16 strictly correlated electrons in an exponential cloud

In continuous three-dimensional space, 16 electrons have a density ρ ∝ exp(−2r). Pairs at distance d repel with w = 1/d. V is the least mean repulsion of any plan, a joint distribution of the 16 positions with density ρ.

Bounds on V are rounded outwards (lower ones down, upper ones up), and percentages come from the printed numbers unless stated otherwise.

A first bound uses only ∫r²ρ = 16·3 = 48. As Σ_{i<j} d² = 16Σ|r_i|² − |Σr_i|², the mean d² of the 120 pairs is at most (2/15)·48 = 6.4, and since w is falling and convex in d², V is at least 120 times w at that d²: V ≥ 47.4.

Upper bounds. The mean number N(r) within r is 1, 2, … at r = 0.449, 0.610, 0.743, 0.864, 0.980, 1.10, 1.21, 1.34, 1.47, 1.61, 1.77, 1.96, 2.19, 2.50, 2.99. Cut ρ into 1600 thin shells of equal weight, deal them into 100 equally likely configurations, optimize each one's angles and rotate it at random. Placing electrons at N(r) = t, 1 + t, 2 + t, … for 0 < t < 1 gives V ≤ 63.942, the zigzag t, 2 − t, 2 + t, 4 − t, 4 + t, … gives 63.840, and annealing the deal gives 63.820 (7 s).

Lower bounds. Suppose w ≥ g = u(r) + u(r′) + Σ_{l≤L} K_l(r, r′) P_l(cos θ) at all radii and mutual angles θ, where each kernel K_l is positive semidefinite. Summed over all pairs and self-pairs, its term is a sum of squared multipole moments, which average at least those of ρ (zero for l > 0). So V ≥ 15∫ρu + ½∬ρρK₀ − ½Σ∫ρK_l(r, r). A semidefinite program finds g in 20 radial splines, and interval arithmetic checks it everywhere, lowering it slightly where needed. Gaps to the best plan are relative to its repulsion:
L | unknowns | V ≥ | gap | time | g at r = r′ = 1.3
0 | 210 | 47.246 | 26% | 6 s | 0.385
1 | 420 | 60.508 | 5.2% | 11 s | 0.542 + 0.233 cos θ
2 | 630 | 62.879 | 1.5% | 13 s | 0.590 + 0.303 cos θ + 0.098 P₂
3 | 840 | 63.670 | 0.24% | 12 s | 0.623 + 0.366 cos θ + 0.167 P₂ + 0.056 P₃
4 | 1050 | 63.744 | 0.12% | 21 s | 0.634 + 0.388 cos θ + 0.197 P₂ + 0.077 P₃ + 0.017 P₄
6 | 1470 | 63.746 | 0.12% | 24 s | 0.634 + 0.387 cos θ + 0.197 P₂ + 0.076 P₃ + 0.017 P₄
Terms of g under 0.0005 in size are left out.

So 63.746 ≤ V ≤ 63.820. What follows is uncertified. In the best plan, multipole fluctuations account for 3% of the unrounded gap (l = 1), 3% (l = 2), 7% (l = 3) and 6% (l = 4). The rest is any other l, w − g on the plan's pairs, and discretization.

The bound's derivative approximates the Kantorovich potential v = δV/δρ; a trap −v would balance the repulsion. The last three columns are averages over the best plan, for an electron at r and for the count within r:
r | N(r) | ρ | v − v(4.1) | r² × outward force | distance to nearest neighbour | count's variance
0.24 | 0.21 | 3.2 | 9.15 | 0.12 | 0.80 | 0.2
0.36 | 0.59 | 2.5 | 8.83 | 0.38 | 0.80 | 0.2
0.64 | 2.21 | 1.4 | 7.83 | 1.63 | 0.85 | 0.5
0.85 | 3.88 | 0.93 | 6.96 | 2.99 | 0.89 | 0.4
1 | 5.17 | 0.69 | 6.34 | 4.07 | 0.98 | 0.9
1.2 | 6.88 | 0.46 | 5.56 | 5.49 | 1.0 | 0.6
1.4 | 8.49 | 0.31 | 4.83 | 6.83 | 1.1 | 0.3
1.7 | 10.56 | 0.17 | 3.86 | 8.57 | 1.4 | 0.8
2 | 12.19 | 0.093 | 3.05 | 9.94 | 1.5 | 0.6
2.4 | 13.72 | 0.042 | 2.17 | 11.27 | 1.8 | 0.6
3.3 | 15.36 | 0.0069 | 0.792 | 13.02 | 2.5 | 0.3
4.1 | 15.81 | 0.0014 | 0 | 13.82 | 3.2 | 0.2

How closely the rounded series for g follow w at r = r′ = 1.3:
θ | w | L = 1 | L = 2 | L = 4 | L = 6
15° | 2.947 | 0.767 | 0.971 | 1.260 | 1.258
30° | 1.486 | 0.744 | 0.914 | 1.119 | 1.117
45° | 1.005 | 0.707 | 0.829 | 0.937 | 0.937
60° | 0.769 | 0.659 | 0.729 | 0.765 | 0.765
75° | 0.632 | 0.602 | 0.629 | 0.632 | 0.632
90° | 0.544 | 0.542 | 0.541 | 0.542 | 0.542
105° | 0.485 | 0.482 | 0.472 | 0.484 | 0.484
120° | 0.444 | 0.426 | 0.426 | 0.444 | 0.444
150° | 0.398 | 0.340 | 0.389 | 0.396 | 0.398
180° | 0.385 | 0.309 | 0.385 | 0.383 | 0.385

Each program's dual is a relaxed pair distribution. In any plan 16 + 2⟨Σ_{i<j} P_l(cos θ)⟩ is a mean square, but these distributions need to keep it nonnegative only for l ≤ L:
l | L = 1 | L = 2 | L = 4 | L = 6 | plan
1 | 0.05 | 0.1 | 0.3 | 0.3 | 0.4
2 | −98 | 1.1 | 0.6 | 0.6 | 0.5
3 | 36 | −88 | 3 | 4 | 5
4 | 95 | 99 | 8 | 7 | 5
5 | −9 | 1.2 | 17 | 18 | 21
6 | −40 | 69 | 49 | 49 | 31